Three spinless fermions on a ring with a barrier

Three spinless fermions (ħ = m = 1) move in the continuum on a ring of circumference 8, with −4 ≤ x ≤ 4, in the potential v(x) = 0.5χ[−0.25, 0.25], where χ is 1 on its interval and 0 elsewhere. They have the softened dipolar repulsion w(r) = 0.5/(r² + 0.5625)^(3/2) along the chord r = (8/π)|sin(πΔx/8)|. E is the lowest level without flux. What does a flux Φ of half a quantum do?

Bounds, including those on w and one-particle levels, are rounded outwards (lower ones down, upper ones up). Tabulated gaps come from the printed numbers.

The lowest one-particle levels are:
Φ | orbital | free wavenumber | energy to first order in v | certified at least
0 | 1 | 0 | 0 + 0.031 | 0.023
0 | 2, 3 | ±(1/4)π | 0.308 + 0.031 ± 0.030 | 0.309, 0.368
0 | 4, 5 | ±(1/2)π | 1.234 + 0.031 ± 0.028 | 1.236, 1.294
½ | 1, 2 | ±(1/8)π | 0.077 + 0.031 ± 0.031 | 0.077, 0.130
½ | 3, 4 | ±(3/8)π | 0.694 + 0.031 ± 0.029 | 0.695, 0.754
Dropping w gives E ≥ 0.023 + 0.309 + 0.368 = 0.700, and w ≥ w(8/π) ≥ 0.026 for each of three pairs raises that to 0.778.

A preliminary trial state gives E ≤ 0.93. Bazley's inequality w ≥ P[P(w + c)⁻¹P]⁻¹P − c holds for any projection P and shift c > 0. If P keeps the orbital products with energy under the cutoff 0.93 + 3c, all others stay at or above 0.93, and a finite matrix gives the bound. Projected singly, the pairs in the orbitals (1,2,3), even or odd under exchange, would trade means for harmonic means:
pair | number | ⟨w⟩ | 1/⟨1/(w + 0.2)⟩ − 0.2
(1,2) odd | 1 | 0.235 − 0.178 ≈ 0.057 | 0.048
(1,3) odd | 1 | 0.224 − 0.162 ≈ 0.062 | 0.050
(2,3) odd | 1 | 0.179 − 0.064 ≈ 0.115 | 0.086
First order is about 0.700 + 0.057 + 0.062 + 0.115 ≈ 0.934. The cutoff 1.53 keeps one state and gives 0.885. The best trial state's main configurations in the first eight orbitals have these uncertified weights.
orbitals | energy | in that matrix's lowest state | in the best trial state
(1,2,3) | 0.023 + 0.309 + 0.368 = 0.700 | 1.0000 | 0.9971
(1,4,5) | 0.023 + 1.236 + 1.294 = 2.553 | left out | 0.0023
all others | – | under 0.0005 | 0.0006

Rayleigh–Ritz gives upper bounds, and gaps are relative to w's effect, 0.229.
c | cutoff | states | lower | upper | gap | time
0.2 | 1.53 | 1 | 0.885 | 0.936 | 22% | 40 ms
0.7 | 3.03 | 10 | 0.920 | 0.931 | 4.8% | 40 ms
1.5 | 5.43 | 34 | 0.9253 | 0.9299 | 2.0% | 40 ms
3 | 9.93 | 93 | 0.92789 | 0.92884 | 0.41% | 50 ms
7 | 21.93 | 345 | 0.928517 | 0.928579 | 0.027% | 0.12 s
15 | 45.93 | 1094 | 0.9285561 | 0.9285627 | 0.0029% | 0.77 s
So 0.9285561 ≤ E ≤ 0.9285627. Even without w, the enclosures of the orbital energies would leave a gap of 5.3×10⁻⁶. The trial state has ⟨Σw⟩ ≈ 0.221 and largest natural occupations 1.000, 0.997, 0.997, 0.002.

The same method encloses the other state.
state | bound without w | main orbitals and weight | lower | upper | minus E
lowest level at Φ = ½ | 0.902 | (1,2,3), over 99% | 1.1280411 | 1.1280458 | [0.1994784, 0.1994897]
The flux raises the ground state by between 0.1994784 and 0.1994897.

Other repulsions give:
w | ground state at Φ = 0 | at Φ = ½ | shift
0.05/(r² + 0.5625)^(3/2) | [0.72458, 0.72459] | [0.92630, 0.92631] | [0.20171, 0.20173]
0.125/(r² + 0.5625)^(3/2) | [0.75936, 0.75938] | [0.96069, 0.96070] | [0.20131, 0.20134]
0.25/(r² + 0.5625)^(3/2) | [0.81660, 0.81662] | [1.01729, 1.01731] | [0.20067, 0.20071]
0.75/(r² + 0.5625)^(3/2) | [1.03745, 1.03748] | [1.23582, 1.23585] | [0.19834, 0.19840]